Relaxation rate of a kinetically constrained spin chain

In equilibrium the sites of an infinite chain independently hold 0 or 1, with probabilities 1/4 and 3/4. Site i is redrawn at rate 1 in the surroundings 0·11, 1·00, 1·01, 1·10, 1·11 (the dot is site i), and is frozen otherwise. Bound the generator's gap Δ.

All bounds are rounded outwards (lower ones down, upper ones up). The percentage width comes from the printed bounds.

Minus the generator is H = Σhᵢ, where hᵢ = g(1 − average over site i), and the rate g depends on the context, which is written with a dot for that site. A site with 11 on its right is always mobile, so that string can spread to free any site, and only constants are invariant.

On 2 free sites (in parentheses) between fixed ones, the nonzero blocks of H are
0(00,01,10,11)11 (and 3 more with this spectrum): [[3,−3,0,0], [−1,4,0,−3], [0,0,3,−3], [0,−1,−1,2]]/4, eigenvalues 0, 1/2, 1, 3/2
0(01,10,11)10: [[3,0,−3], [0,3,−3], [−1,−1,2]]/4, eigenvalues 0, 3/4, 5/4
0(10,11)00 (and 1 more with this spectrum): [[3,−3], [−1,1]]/4, eigenvalues 0, 1
1(00,01,10,11)11: [[6,−3,−3,0], [−1,4,0,−3], [−1,0,4,−3], [0,−1,−1,2]]/4, eigenvalues 0, 1 (×2), 2

On 3 free sites, the slowest blocks of H are
0(000,001,010,011,100,101,110,111)11: [[3,−3,0,0,0,0,0,0], [−1,4,0,−3,0,0,0,0], [0,0,3,−3,0,0,0,0], [0,−1,−1,5,0,0,0,−3], [0,0,0,0,6,−3,−3,0], [0,0,0,0,−1,4,0,−3], [0,0,0,0,−1,0,4,−3], [0,0,0,−1,0,−1,−1,3]]/4, characteristic polynomial x(x − 1)²(256x⁵ − 1536x⁴ + 3392x³ − 3360x² + 1449x − 216), eigenvalues 0, 0.323, 0.566, 1 (×2), 1.23, …
1(000,001,010,011,100,101,110,111)00 (and 1 more with this spectrum): [[3,0,0,0,−3,0,0,0], [0,3,0,0,0,−3,0,0], [0,0,6,−3,0,0,−3,0], [0,0,−1,4,0,0,0,−3], [−1,0,0,0,4,0,−3,0], [0,−1,0,0,0,4,0,−3], [0,0,−1,0,−1,0,5,−3], [0,0,0,−1,0,−1,−1,3]]/4, characteristic polynomial x(2x − 1)(x − 1)²(2x − 3)²(4x² − 10x + 3), eigenvalues 0, (5 − √13)/4, 1/2, 1 (×2), 3/2 (×2), …

A short certificate, checked exactly, is M = 0.06{h₁,h₂} + 0.3{h₂,h₃} + 0.35{h₃,h₄} + 0.29{h₄,h₅} + 0.28{h₁,h₃} + 0.3{h₂,h₄} + 0.42{h₃,h₅} + 0.3{h₁,h₄} + 0.7{h₂,h₅} + {h₁,h₅} + ΣᵢΣ_P aᵢ(P) Pᵢ ≥ 0, where h = ΣP, with one projector P for each context:
context | a₁, a₂, a₃, a₄, a₅ | 1 − Σa
0·11 | 0.07, 0.17, 0.31, 0.25, 0.14 | 0.06
1·00 | 0.03, 0.15, 0.35, 0.2, 0.21 | 0.06
1·01 | 0, −0.05, 0.35, 0.4, 0.24 | 0.06
1·10 | 0.1, 0, 0.45, 0.16, 0.23 | 0.06
1·11 | 0, 0.1, 0.25, 0.15, 0.44 | 0.06
The anticommutators have total weight 1 at each distance up to 4, as in H², and farther terms commute and have products ≥ 0. So the translates of M add up to at most H² − 0.06H, and Δ ≥ 0.06.

Upper bounds. A test function Σₓe^(ikx)uₓ gives Δ ≤ f/S, its Dirichlet form over its variance, per site. Below, [w] is 1 where the string w occurs and 0 elsewhere. For u = [000000] at k = 0, f sums probability × rate × |change|² over one direction of each move that contributes: 00000(1→0)11 27/65536 × 1/4 × 1; 1(1→0)00000 9/16384 × 1/4 × 1. S is the Fourier sum of the covariances at all distances, and both come from unrounded values. The best few distinct bounds from each length of string, with k the best multiple of π/2 or π/3 for each u:
u | mean | covariance at distance 0, 1, … | k | S | f | Δ ≤
[0] | 1/4 | 3/16 | 0 | 3/16 | 171/1024 | 57/64
[00] | 1/16 | 15/256, 3/256 | 0 | 21/256 | 63/1024 | 3/4
[01] | 3/16 | 39/256, −9/256 | π | 57/256 | 27/128 | 18/19
[000] | 1/64 | 63/4096, 15/4096, 3/4096 | 0 | 99/4096 | 63/4096 | 7/11
[101] | 9/64 | 495/4096, −81/4096, 27/4096 | π | 711/4096 | 621/4096 | 69/79
[0000] | 1/256 | 255/65536, 63/65536, 15/65536, 3/65536 | 0 | 417/65536 | 63/16384 | 84/139
[00000] | 1/1024 | 0.000976, 0.000243, 0.0000601, 0.0000143, … | 0 | 1695/1048576 | 63/65536 | 336/565
[000000] | 1/4096 | 0.000244, 0.0000610, 0.0000152, 3.76×10⁻⁶, … | 0 | 6813/16777216 | 63/262144 | 448/757
Optimizing u on 2, 3, 7, 9 sites (2, 4, 64, 256 parameters, 0.3 s) gives Δ ≤ 0.731, 0.568, 0.381, 0.356 at k = 0.

Lower bounds. Let εₘ be the least nonzero level of m consecutive terms with the worst fixed boundary. Terms more than 2 apart commute, so their products are ≥ 0, and ‖h‖ ≤ 1. Squaring the block and adding its translates, as Knabe did, then gives Δ ≥ (mεₘ − 2²)/(m − 2), which no length below makes positive. More flexibly, a semidefinite program makes Σᵢⱼhᵢhⱼ/(m − |i − j|) − γΣhᵢ/m + Y⊗1 − 1⊗Y ≥ 0 on the block, where Y acts on the excited states of m − 1 terms, within each class of strings that they connect. Over all translates Y cancels and only distant products are missing, so H² ≥ γH and Δ ≥ γ.
m | largest matrix | εₘ ≥ | that boundary | unknowns in Y | γ | seconds
3 | 8 | 0.3232 | 0…11 | 35 | 0.0159 | 0.04
4 | 16 | 0.2454 | 0…11 | 191 | 0.125 | 0.06
5 | 32 | 0.2062 | 0…11 | 887 | 0.128 | 0.4
6 | 64 | 0.1840 | 0…11 | 3815 | 0.128 | 11
7 | 128 | 0.1702 | 0…11 | – | not run | 0.07
8 | 256 | 0.1610 | 0…11 | – | not run | 0.3

What mattered at m = 5. Each version of that inequality is limited by a worst block state (uncertified), whose products at distance 0, 1, … add up to about the best γ, in units of its energy. With Y = 0 it has 16, 33, 29, 13, 9% of its energy on successive terms, whereas Y forces equal shares.
version | % of its energy in the leading contexts | products by distance | γ
Y = 0 | 0·11: 81, 1·11: 15, 1·01: 3, 1·10: 1, the rest: <1 | 1.000, −0.545, −0.578, 0.023, 0.001 | none
no products beyond distance 2 | 0·11: 87, 1·11: 7, 1·10: 3, 1·01: 2, the rest: 1 | 1.0000, −0.6283, −0.2979 | 0.0737
full | 0·11: 92, 1·11: 4, 1·01: 2, 1·10: 2, the rest: <1 | 1.000, −0.635, −0.264, 0.026, 0.001 | 0.128

So 0.128 ≤ Δ ≤ 0.356, a width of 64% of the upper bound.